A quadrilateral in the magnetic field B = 2

The vertices are (0, 0), (4, 1), (2, 4) and (0, 3). Bound the lowest eigenvalue λ₁ of the continuum (−i∇ − A)², with curl A = B and hard walls.

Bounds, including that on |A|, are rounded outwards (lower ones down, upper ones up). Percentages come from the printed bounds.

The flux is 2×10/2π = 3.18 quanta. Take A = B(−0.5y + 0.8, 0.5x − 0.9).

corner | A/B | squared
(0, 0) | (0.8, −0.9) | 1.45
(4, 1) | (0.3, 1.1) | 1.3
(2, 4) | (−1.2, 0.1) | 1.45
(0, 3) | (−0.7, −0.9) | 1.3

So |A| ≤ 1.21B, and by the triangle inequality no √λₙ moves faster than 1.21 per unit of B. If the bound so carried for level n exceeds Ritz value n − 1, Lehmann–Goerisch restores tight lower bounds below n. Each step thus spends at least one level. At B = 0, where Lehmann–Goerisch starts the chain from Liu's bound on a higher level, 2.0312 ≤ λ₁ ≤ 2.0313. Each row carries one bound to the next field, checks it against the Ritz value below it, and encloses λ₁ there.

at the old B | new B | carried bound | Ritz | λ₁
λ₂₃ ≥ 35.03 | 0.02 | (√35.03 − 0.0242)² ≥ 34.74 | λ₂₂ ≤ 33.97 | 2.031 to 2.032
λ₂₁ ≥ 33.28 | 0.14 | (√33.28 − 0.1452)² ≥ 31.62 | λ₂₀ ≤ 30.99 | 2.034 to 2.035
λ₂₀ ≥ 30.80 | 0.2 | (√30.80 − 0.0726)² ≥ 29.99 | λ₁₉ ≤ 29.66 | 2.037 to 2.038
λ₁₈ ≥ 28.92 | 0.34 | (√28.92 − 0.1694)² ≥ 27.12 | λ₁₇ ≤ 26.88 | 2.049 to 2.050
λ₁₇ ≥ 26.61 | 0.38 | (√26.61 − 0.0484)² ≥ 26.11 | λ₁₆ ≤ 25.76 | 2.053 to 2.054
λ₁₆ ≥ 25.57 | 0.44 | (√25.57 − 0.0726)² ≥ 24.84 | λ₁₅ ≤ 24.53 | 2.061 to 2.062
λ₁₅ ≥ 24.40 | 0.54 | (√24.40 − 0.121)² ≥ 23.21 | λ₁₄ ≤ 23.00 | 2.076 to 2.077
λ₁₄ ≥ 22.91 | 0.66 | (√22.91 − 0.1452)² ≥ 21.54 | λ₁₃ ≤ 21.26 | 2.098 to 2.099
λ₁₃ ≥ 21.20 | 0.76 | (√21.20 − 0.121)² ≥ 20.10 | λ₁₂ ≤ 19.84 | 2.120 to 2.121
λ₁₂ ≥ 19.78 | 0.92 | (√19.78 − 0.1936)² ≥ 18.09 | λ₁₁ ≤ 17.96 | 2.161 to 2.162
λ₁₁ ≥ 17.88 | 0.96 | (√17.88 − 0.0484)² ≥ 17.47 | λ₁₀ ≤ 17.23 | 2.172 to 2.173
λ₁₀ ≥ 17.17 | 1.06 | (√17.17 − 0.121)² ≥ 16.18 | λ₉ ≤ 15.93 | 2.203 to 2.204
λ₉ ≥ 15.91 | 1.3 | (√15.91 − 0.2904)² ≥ 13.67 | λ₈ ≤ 13.60 | 2.288 to 2.289
λ₈ ≥ 13.56 | 1.46 | (√13.56 − 0.1936)² ≥ 12.17 | λ₇ ≤ 12.08 | 2.353 to 2.354
λ₇ ≥ 12.06 | 1.52 | (√12.06 − 0.0726)² ≥ 11.56 | λ₆ ≤ 11.40 | 2.380 to 2.381
λ₆ ≥ 11.38 | 1.82 | (√11.38 − 0.363)² ≥ 9.062 | λ₅ ≤ 8.933 | 2.525 to 2.526
λ₅ ≥ 8.929 | 1.94 | (√8.929 − 0.1452)² ≥ 8.082 | λ₄ ≤ 7.912 | 2.590 to 2.591
λ₄ ≥ 7.907 | 2 | (√7.907 − 0.0726)² ≥ 7.503 | λ₃ ≤ 6.016 | 2.62393 to 2.62395

After 18 steps with 541 quintic functions (3.8 s), 2.62393 ≤ λ₁ ≤ 2.62395, a width of 0.0034% of the magnetic shift, which is about 2.62395 − 2.0312 = 0.59275. Also 4.028 ≤ λ₂ ≤ 4.029 and 6.015 ≤ λ₃ ≤ 6.016. The Landau bound λ₁ ≥ B reaches 76% of λ₁, and the diamagnetic bound, which is the field-free 2.0312, reaches 77%. Uncertified, the field-free state has the position covariance C ≈ [0.328, 0.0003; 0.0003, 0.318], so its shift B² det C/tr C ≈ 0.646 in the best linear gauge is 1.09 times the true one.